Ground-state phase diagram of the hard-core lattice gas on the rectangular lattice

The infinite rectangular lattice consists of the integer points (x, y), with metric R² = x² + 2y². Each site has an occupation n = 0 or 1, and H = Σ V nᵢnⱼ − Σ μ nᵢ, counting each pair once, with couplings labelled by symmetry class. No two particles may form a pair of class 1, 2, 3, 4, 5 or 6.

class | R² | example | pairs per site
1 | 1 | (0,0) to (1,0) | 1
2 | 2 | (0,0) to (0,1) | 1
3 | 3 | (0,0) to (1,1) | 2
4 | 4 | (0,0) to (2,0) | 1
5 | 6 | (0,0) to (2,1) | 2
6 | 8 | (0,0) to (0,2) | 1
7 | 9 | (0,0) to (1,2) | 2
8 | 11 | (0,0) to (3,1) | 2

Bound the ground-state energy per site, E₀, for all real V₇, V₈ and μ.

With spatial averages θ = ⟨n⟩ and P = ⟨nᵢnⱼ⟩, the energy per site is E = −μθ + 2V₇P₇ + 2V₈P₈. An inequality that holds in every state of a small cluster can be averaged over all the cluster's symmetry images. That makes it a linear constraint on these moments in any configuration, periodic or not. Below, a, b, c, … are the values on a cluster's sites, in order, and brackets give the classes of their pairs.

On the triangle a (0,0), b (2,0), c (1,2) [ab excluded; ac, bc in class 7], the integer N = a+b−c has ⟨N⟩ = θ and ⟨N²⟩ = 3θ − 4P₇, so N(N−1) ≥ 0 gives L₁ = θ − 2P₇ ≥ 0.
On the triangle a (0,0), b (3,1), c (0,2) [ac excluded; ab, bc in 8], (a−b+c)(a−b+c−1) ≥ 0 gives L₂ = θ − 2P₈ ≥ 0.
On a (0,−1), b (1,−1), c (−1,0), d (0,0), e (1,0), f (2,0), g (3,0), k (0,1), l (1,1), add these lines, whose means follow the arrows:
  g − (a + b + c + d + e + f + k + l) → −7θ
  al + bk → 2P₇
  −(ag + gk) → −2P₈
  cf − dg → 0, in a further class 7′, with R² = 9
Over 17 allowed states the least sum is −1, so L₃ = 1 − 7θ + 2P₇ − 2P₈ ≥ 0.
On a (−1,0), b (0,0), c (1,0), d (2,0), e (−1,1), f (0,1), g (1,1), k (2,1), l (0,2), m (1,2), add:
  −(b + c + e + f + g + k + l + m) → −8θ
  al + bm + cl + dm → 4P₇
  ek − ad → 0, in class 7′
Over 23 allowed states the least sum is −1, so L₄ = 1 − 8θ + 4P₇ ≥ 0.

These, with the obvious P₇ ≥ 0 and P₈ ≥ 0, enclose a polytope with 5 vertices. As E is linear, its least value at a vertex bounds E₀ from below.

vertex | k with Lₖ = 0 | θ | P₇ | P₈ | E
I | 1, 2 | 0 | 0 | 0 | 0
II | 1, 3, 4 | 1/6 | 1/12 | 0 | (V₇ − μ)/6
III | 1, 2, 3 | 1/7 | 1/14 | 1/14 | (V₇ + V₈ − μ)/7
IV | 2, 3, 4 | 1/8 | 0 | 1/16 | (V₈ − μ)/8
V | 4 | 1/8 | 0 | 0 | −μ/8

Periodic structures realize these:
I: the empty lattice.
II: particles only where 2x − y ≡ 0 mod 6 (6-site cell).
III: particles only where 2x − y ≡ 0 mod 7 (7-site cell).
IV: particles only where 3x − y ≡ 0 mod 8 (8-site cell).
V: particles only at (0,0), with periods (2,2), (2,−2) (8-site cell).

As all 5 are realized, the bound is always exact. A realized vertex is a ground state wherever no adjacent vertex (in brackets) is lower:
I: V₇ ≥ μ (II), V₇ + V₈ ≥ μ (III), V₈ ≥ μ (IV), μ ≤ 0 (V).
II: μ ≥ V₇ (I), 6V₈ + μ ≥ V₇ (III), 3V₈ + μ ≥ 4V₇ (IV), μ ≥ 4V₇ (V).
III: μ ≥ V₇ + V₈ (I), V₇ ≥ 6V₈ + μ (II), μ ≥ 8V₇ + V₈ (IV).
IV: μ ≥ V₈ (I), 4V₇ ≥ 3V₈ + μ (II), 8V₇ + V₈ ≥ μ (III), V₈ ≤ 0 (V).
V: μ ≥ 0 (I), 4V₇ ≥ μ (II), V₈ ≥ 0 (IV).

The last table starts from the box in which each moment has its own range, and admits the Lₖ by cluster size. It counts the region's vertices and those that a structure realizes. The searches whose results were kept took 0.2 s, with candidate clusters and inequalities already listed.

inequalities | vertices | realized | relative volume
none | 8 | 1 | 4300
up to 3 sites | 5 | 1 | 358
up to 9 sites | 5 | 4 | 1.07
up to 10 sites | 5 | 5 | 1.00